Ground-state bootstrap of a Hénon–Heiles potential with quartic confinement

On the whole of ℝ², with ħ = 1, H = ½(p_x² + p_y²) + V and
  V = 0.5(x² + y²) + (x²y − y³/3) + 0.5(x² + y²)².
Bound the ground energy E₀ on both sides.

Bounds, including derived ones, are rounded outwards (lower ones down, upper ones up). Widths, growth factors and percentages come from the printed numbers, and keep two significant digits.

Expanded, V = 0.5x⁴ + x²y² + 0.5y⁴ + x²y − (1/3)y³ + 0.5x² + 0.5y². The ground state is invariant under x → −x. The partial derivatives of V are
  V_x = 2x³ + 2xy² + 2xy + x
  V_y = 2x²y + 2y³ + x² − y² + y
Stationarity, ⟨[H, O]⟩ = 0, gives
  O = xp_x: ⟨p_x²⟩ = 2⟨x⁴⟩ + 2⟨x²y²⟩ + 2⟨x²y⟩ + ⟨x²⟩
  O = yp_y: ⟨p_y²⟩ = 2⟨x²y²⟩ + 2⟨y⁴⟩ + ⟨x²y⟩ − ⟨y³⟩ + ⟨y²⟩
  O = p_y: 2⟨x²y⟩ + 2⟨y³⟩ + ⟨x²⟩ − ⟨y²⟩ + ⟨y⟩ = 0
So E₀ = ⟨ε⟩, with ε = 1.5x⁴ + 3x²y² + 1.5y⁴ + 2.5x²y − (5/6)y³ + x² + y².

Every state has ⟨O†O⟩ ≥ 0, and the ground state also has ⟨O†[H, O]⟩ ≥ 0, as O cannot lower its energy. For O = ∂_x + W, with a polynomial W, these are ⟨P⟩ ≥ 0 and ⟨N⟩ ≥ 0, where
  P = xV_x + W² − W_x, N = ½V_xx − 2WV_x + 0.5|∇W|², and likewise in the other variables.

From below:
  O = ∂_x + 1.5x + 0.4xy: P₁ = 2x⁴ + 2.16x²y² + 3.2x²y + 3.25x² − 0.4y − 1.5
  O = ∂_y + 1.5y + 0.2x² − 0.2y²: P₂ = 0.04x⁴ + 1.92x²y² + 2.04y⁴ + 1.6x²y − 1.6y³ + 3.25y² + 0.4y − 1.5
  ε − 0.5P₁ − 0.5P₂ = 0.48x⁴ + 0.96x²y² + 0.48y⁴ + 0.1x²y − (1/30)y³ − 0.625x² − 0.625y² + 1.5
This equals 1.27 + Σ vᵀGv, where the positive pivots of G's Gaussian elimination show that it is a sum of squares:
  v = (y², x², y, 1), G = [0.48, 0.4365, −1/60, −0.32; 0.4365, 0.48, 0.017, −0.32; −1/60, 0.017, 0.015, 0; −0.32, −0.32, 0, 0.23], pivots ≈ 0.48, 0.083, 0.0020, 0.0065
  v = (xy, x), G = [0.087, 0.033; 0.033, 0.015], pivots ≈ 0.087, 0.0025
Hence E₀ ≥ 1.27.

From above:
  O = ∂_x + 2.3x: N₃ = −9.2x⁴ − 9.2x²y² − 9.2x²y − 1.6x² + y² + y + 3.145
  O = ∂_y + 2.3y: N₄ = −9.2x²y² − 9.2y⁴ − 4.6x²y + 4.6y³ + x² − 1.6y² − y + 3.145
  −ε − 0.2N₃ − 0.2N₄ = 0.34x⁴ + 0.68x²y² + 0.34y⁴ + 0.26x²y − (13/150)y³ − 0.88x² − 0.88y² − 1.258
This equals −2 + Σ vᵀGv:
  v = (y², x², y, 1), G = [0.34, 0.27, −13/300, −0.47; 0.27, 0.34, 0.043, −0.4675; −13/300, 0.043, 0.06, 0; −0.47, −0.4675, 0, 0.742], pivots ≈ 0.34, 0.13, 0.0068, 0.021
  v = (xy, x), G = [0.14, 0.087; 0.087, 0.055], pivots ≈ 0.14, 9.4×10⁻⁴
Hence E₀ ≤ 2.

Give weight 1 to x and y and weight 2 to each momentum. Both conditions, for all O up to a total weight, and stationarity, for products of two such O, form a semidefinite program in the moments. Its least and greatest ⟨H⟩ bound E₀, and its duals are checked exactly. The width between the bounds is relative to the zero-point energy, E₀ − min V ≈ 1.47.

constraints | free moments | lower | upper | width | seconds
⟨V⟩ with position moments only | 8 | −0.0001 | none | — | 0.02
weight 2, without ⟨O†[H, O]⟩ ≥ 0 | 7 | 1.29 | none | — | 0.02
weight 2 (8 operators) | 9 | 1.29 | 1.86 | 0.39 | 0.04
weight 3 (16 operators) | 19 | 1.4646 | 1.486 | 0.015 | 0.07
weight 4 (30 operators) | 29 | 1.4671607 | 1.46741 | 1.7×10⁻⁴ | 0.2
weight 5 (50 operators) | 47 | 1.46716876 | 1.46716894 | 1.2×10⁻⁷ | 0.8

Trial states give E₀ ≤ 1.4766 (Hartree product) and E₀ ≤ 1.46716877 (44 oscillator states a variable). The bootstrap's upper bound passes the first at weight 4.

With constraints left out at weight 4, each bound's distance from the opposite end of the best interval, [1.46716876, 1.46716877], grows by the factor in brackets:

restriction | lower | upper
momenta appear in no product | 1.4600 (×890) | 1.80 (×1400)
⟨O†O⟩ only without momenta | 1.34 (×16000) | 1.510 (×180)
⟨O†[H, O]⟩ ≥ 0 only to weight 3, stationarity kept | 1.4660 (×140) | 1.486 (×78)
⟨O†O⟩ only to weight 3 | 1.46618 (×120) | 1.4723 (×21)
no O of weight 4 acts on y | 1.46622 (×120) | 1.4768 (×40)

The same constraints bound other means. The further columns are uncertified.

mean of | certified at weight 4 | a loose optimum at weight 2, without ⟨O†[H, O]⟩ ≥ 0 | Hartree product state
y | [−0.00012, 0.00012] | 0 within 10⁻⁴ | −0.0070
x² | [0.28736, 0.28768] | 0.3361 | 0.28
y² | [0.28738, 0.28768] | 0.34 | 0.28
x²y² | [0.07804, 0.07819] | 0.056 | 0.080
x⁴ | [0.23424, 0.23445] | 0.1694 | 0.23
p_x² | [0.88516, 0.88553] | 0.75 | 0.89

The loose optimum has ⟨x⁴⟩/⟨x²⟩² = 1.50, while the true ratio is in [2.830, 2.840]. The variance of y is at least 0.287, so the dipole sum rule makes its polarizability at least 4 × 0.287² ≥ 0.329. A Gaussian with variances 0.28 and 0.28 gives E₀ ≤ 1.4865, above the best upper bound by 1.3% of the zero-point energy.